A two-dimensional donor in a disc with a magnetic field: local-energy bounds

In effective atomic units, H = ½(−i∇ + A)² − 1/r acts in the 2D continuum region r < 8, with ψ = 0 at r = 8. The vector potential A_φ = 0.05r describes a uniform field B = 0.1. States go as e^(imφ). Bound E, the lowest level with m = −3, from both sides. Levels are counted within that sector.

Bounds, including intermediate ones, are rounded outwards (lower ones down, upper ones up). Gaps and shortfalls come from the printed numbers.

Here ½(m/r + A_φ)² = 4.5/r² − 0.15 + 0.00125r². The terms −0.15 + 0.00125r² are at least −0.15. Removing the wall at r = 8 lowers every level, to the Coulomb level n = 3 + 1/2 = 7/2, so E ≥ −1²/(2·3.5²) − 0.15 ≥ −0.1909. A share 0.36 of the kinetic energy holds −1/r above its level n = 7/2, −(2/49)/0.36. The other 0.64 sees the empty cavity, whose lowest level exceeds 0.318, so E ≥ 0.64·0.318 − (2/49)/0.36 − 0.15 ≥ −0.05986. The tangent 1/r ≤ (5/2)/r² + 1/10 turns the empty cavity's Bessel order 3 into 2. That function's first positive zero exceeds 5.135, so E ≥ 5.135²/128 − 1/10 − 0.15 ≥ −0.04400.

Put r = 8x and write the radial function as r³ f(x). On 0 < x < 1,
  Hf = [−25x f″ − 175f′ − (400 + 480x − 256x³)f]/(3200x).
The boundary condition is f(1) = 0. If f > 0 inside, E lies between the extremes of the local energy e = Hf/f (Barta). For e to stay finite, f needs f′(0) = −(16/7)f(0) (the cusp) and f″(1) = −7f′(1).

For f = a₀ + a₁x + a₂x² + a₃x³ that means 16a₀ + 7a₁ = 0, a₀ + a₁ + a₂ + a₃ = 0 and 7a₁ + 16a₂ + 27a₃ = 0, so f = 77 − 176x + 131x² − 32x³ = (1 − x)(77 − 99x + 32x²). Then e = (−1185 + 2170x + 272x² − 1584x³ + 512x⁴)/(15400 − 19800x + 6400x²), which is least at x = 0 and greatest at x = 1, so −0.077 ≤ E ≤ 0.0925.

Degree 5 allows:
  f = (1 − x)(21 − 27x − 2x² + 16x³ − 6x⁴) = 21 − 48x + 25x² + 18x³ − 22x⁴ + 6x⁵,
  f′ = −48 + 50x + 54x² − 88x³ + 30x⁴,
  f″ = 50 + 108x − 264x² + 120x³,
  3200x·Hf = −880x + 890x² + 8176x³ − 20378x⁴ + 14560x⁵ + 1728x⁶ − 5632x⁷ + 1536x⁸,
  e = (−440 + 5x + 4093x² − 6096x³ + 1184x⁴ + 2048x⁵ − 768x⁶)/(33600 − 43200x − 3200x² + 25600x³ − 9600x⁴).
Expand both polynomials in x^j(1 − x)^(6 − j):
j | numerator | denominator | ratio
0 | −440 | 33600 | −0.0131
1 | −2635 | 158400 | −0.0166
2 | −2482 | 284800 | −0.0087
3 | 1526 | 252800 | 0.0060
4 | 904 | 120000 | 0.0075
5 | −115 | 30400 | −0.0038
6 | 26 | 3200 | 0.0081
The denominators are positive, so f has no other zero and e is a weighted mean of the ratios. Rows 1 and 6, rounded outwards, prove −0.0167 ≤ E ≤ 0.0082.

The next level in the sector is Δ ≈ 0.378 higher. Polynomials fitted to flatten e about a numerical solution's energy, checked exactly, give:
degree | lower | upper | gap/Δ | seconds
5 | −0.0055 | 0.0039 | 0.025 | 0.009
7 | −0.00094 | −0.00028 | 0.0017 | 0.01
9 | −0.000612 | −0.000589 | 6.1e-5 | 0.01
11 | −0.00060069 | −0.00060014 | 1.5e-6 | 0.02
14 | −0.00060041454 | −0.00060041402 | 1.4e-9 | 0.02

At E ≈ −6.004e-4 the eigenfunction's series begins 1 − 2.29x + 1.09x² + 0.973x³ − 0.654x⁴ − 0.573x⁵, and f/21 begins 1 − 2.29x + 1.19x² + 0.857x³ − 1.05x⁴ + 0.286x⁵. The printed f of degree 5 has ⟨r⟩ ≈ 5.016, against 4.996 for the eigenfunction (both uncertified). Its bounds are 0.066 Δ apart, while its mean energy is only 8.3e-5 Δ above E (from unrounded values). The comparison bounds fall short of the best upper bound by 0.50 Δ (free atom), 0.16 Δ (shared kinetic energy) and 0.11 Δ (inverse-square tangent).

The sector's lowest level of H + g/r is concave in g, with slope ⟨1/r⟩. Local-energy bounds put it above 0.02060 at g = 0.1, above −0.02199 at g = −0.1 and below −0.00060 at g = 0. The two chords give 0.2120 ≤ ⟨1/r⟩ ≤ 0.2139.